Local energies of the spin-1 XX J₁–J₂ chain with single-ion anisotropy and a field along z

Each site n ∈ ℤ has a spin Sₙ of length 1 (ħ = 1), and

H = Σₙ [SˣₙSˣₙ₊₁ + SʸₙSʸₙ₊₁ + 1.5 (SˣₙSˣₙ₊₂ + SʸₙSʸₙ₊₂) − (Sᶻₙ)² − 1.5 Sᶻₙ].

Bound the ground-state energy per site, e, by Barta's inequality with Jastrow functions.

Bounds are rounded outwards (lower ones down, upper ones up), but values after ≈ are rounded to the nearest. Gaps come from the printed bounds.

No pattern of turns by π about z, repeating every one or two sites, makes all off-diagonal elements negative. So replace each by minus its size, which gives an energy e′ ≤ e. The gaps below include e − e′. The ground state is then nonnegative, so for any ψ > 0, e′ is an average of the local energy Hψ/ψ per site over configurations, and at least its minimum. For spins of length s and z component m, put ψ = φ Π √binomial(2s, s + m). A step from m to m ± 1 then contributes s ∓ m in place of a square root. In patterns, +, 0 and − are m = 1, 0 and −1.

For φ = 1 the local energy is −2.5 on the repeated pattern +, 0.5 on −, −3 on +0, −1.5 on 0−, −29/6 on ++−, −4.375 on ++0− and −5 on ++−−, and a search of all patterns finds nothing lower than −5.

For φ = Πₙ u^((Sᶻₙ)²), lowering Sᶻₙ and raising Sᶻₙ₊₁ multiplies φ by u^(−2Sᶻₙ + 2Sᶻₙ₊₁ + 2); lowering Sᶻₙ and raising Sᶻₙ₊₂, by u^(−2Sᶻₙ + 2Sᶻₙ₊₂ + 2) (with the values before the move).

pattern | local energy | at u = 6/5
+ | −2.5 | −2.5000
0 | −2.5u² | −3.6000
− | 0.5 | 0.5000
+0 | −2.25 − 0.75u² | −3.3300
++− | −1.5 − (10/3)u⁻² | −3.8148
++−− | −1 − 4u⁻² | −3.7778
++−0+0− | −27/14 − (16/7)u⁻² − (3/14)u² | −3.8244

Each piece of the local energy depends on at most three consecutive spins, so a configuration is a path through overlapping words, and the lowest is a cycle. The table shows a few, including the lowest from a search of them all, the pattern ++−0+0−, so e ≥ −1721/450 ≈ −3.8244.

For φ = Πₙ u^((Sᶻₙ)²) v^(SᶻₙSᶻₙ₊₁) w^(SᶻₙSᶻₙ₊₂), lowering Sᶻₙ and raising Sᶻₙ₊₁ multiplies φ by u^(−2Sᶻₙ + 2Sᶻₙ₊₁ + 2) v^(−Sᶻₙ₋₁ + Sᶻₙ − Sᶻₙ₊₁ + Sᶻₙ₊₂ − 1) w^(−Sᶻₙ₋₂ + Sᶻₙ₋₁ − Sᶻₙ₊₂ + Sᶻₙ₊₃); lowering Sᶻₙ and raising Sᶻₙ₊₂, by u^(−2Sᶻₙ + 2Sᶻₙ₊₂ + 2) v^(−Sᶻₙ₋₁ + Sᶻₙ₊₃) w^(−Sᶻₙ₋₂ + Sᶻₙ − Sᶻₙ₊₂ + Sᶻₙ₊₄ − 1).

pattern | local energy | at u = 11/10, v = 12/13, w = 8/9
+ | −2.5 | −2.5000
0 | −u²v⁻¹ − 1.5u²w⁻¹ | −3.3527
− | 0.5 | 0.5000
+0 | −1.25 − vw⁻² − 0.75u²w⁻¹ | −3.4392
++− | −1.5 − (4/3)u⁻²vw² − 2u⁻²v²w | −3.5556
++++−− | −1.5 − u⁻²v⁻²w − (2/3)u⁻²v⁻¹w² − u⁻²w | −3.5684
+0+0000 | −5/7 − (5/7)w⁻¹ − (2/7)vw⁻¹ − (1/7)(u²v⁻²w + u²w⁻¹) − (3/14)(u²v⁻¹w⁻¹ + u²vw⁻² + u²vw⁻¹) − (5/14)u²v⁻¹ | −3.5457
+++0−0+++−− | −27/22 − (6/11)(u⁻²v⁻²w² + u⁻²v⁻¹w + u⁻²w) − (4/11)u⁻²v⁻¹w² − (5/11)v⁻²w − (2/11)v⁻¹w − (3/22)u²w⁻¹ | −3.57222

With words of seven spins, the search finds no cycle below the pattern +++0−0+++−−, so e ≥ −3.5723.

A matrix-product state of bond dimension 32 gives e ≤ −2.645. Each row below optimizes one factor for every product of z components of its type, but for the conserved total, whose factor affects only ⟨H⟩. The factors printed above were simplified, so a row of the same type can do better. A gap is the distance to −2.645 as a fraction of that bound's depth below the infinite-temperature energy of −2/3.

products | factors | e ≥ | gap | some lowest patterns | time
one site | 1 | −3.769 | 57% | 0, ++−0+0− | 0.02 s
pairs, distance ≤ 1 | 2 | −3.756 | 56% | ++0−, ++−0, ++−0+0− | 0.01 s
pairs, distance ≤ 2 | 3 | −3.554 | 46% | ++−, ++++−−, +0+0000 | 0.03 s
pairs, distance ≤ 3 | 4 | −3.554 | 46% | ++−, ++−+−, ++++−− | 0.2 s
degree ≤ 4, distance ≤ 2 | 13 | −3.526 | 45% | ++−, +00, +0+00 | 0.2 s
degree ≤ 4, distance ≤ 3 | 26 | −3.521 | 44% | +00, ++000, ++++−− | 2 s

So local energies and that state give −3.521 ≤ e ≤ −2.645. The lower bound comes from the optimized factors of the row “degree ≤ 4, distance ≤ 3”, by a separate certificate that is not printed. For comparison, locally translation-invariant density matrices on five spins give e ≥ −2.714 (0.3 s), a gap of 0.069, which is 13 times narrower than the 0.876 of local energies. Altogether, with those density matrices, −2.714 ≤ e ≤ −2.645.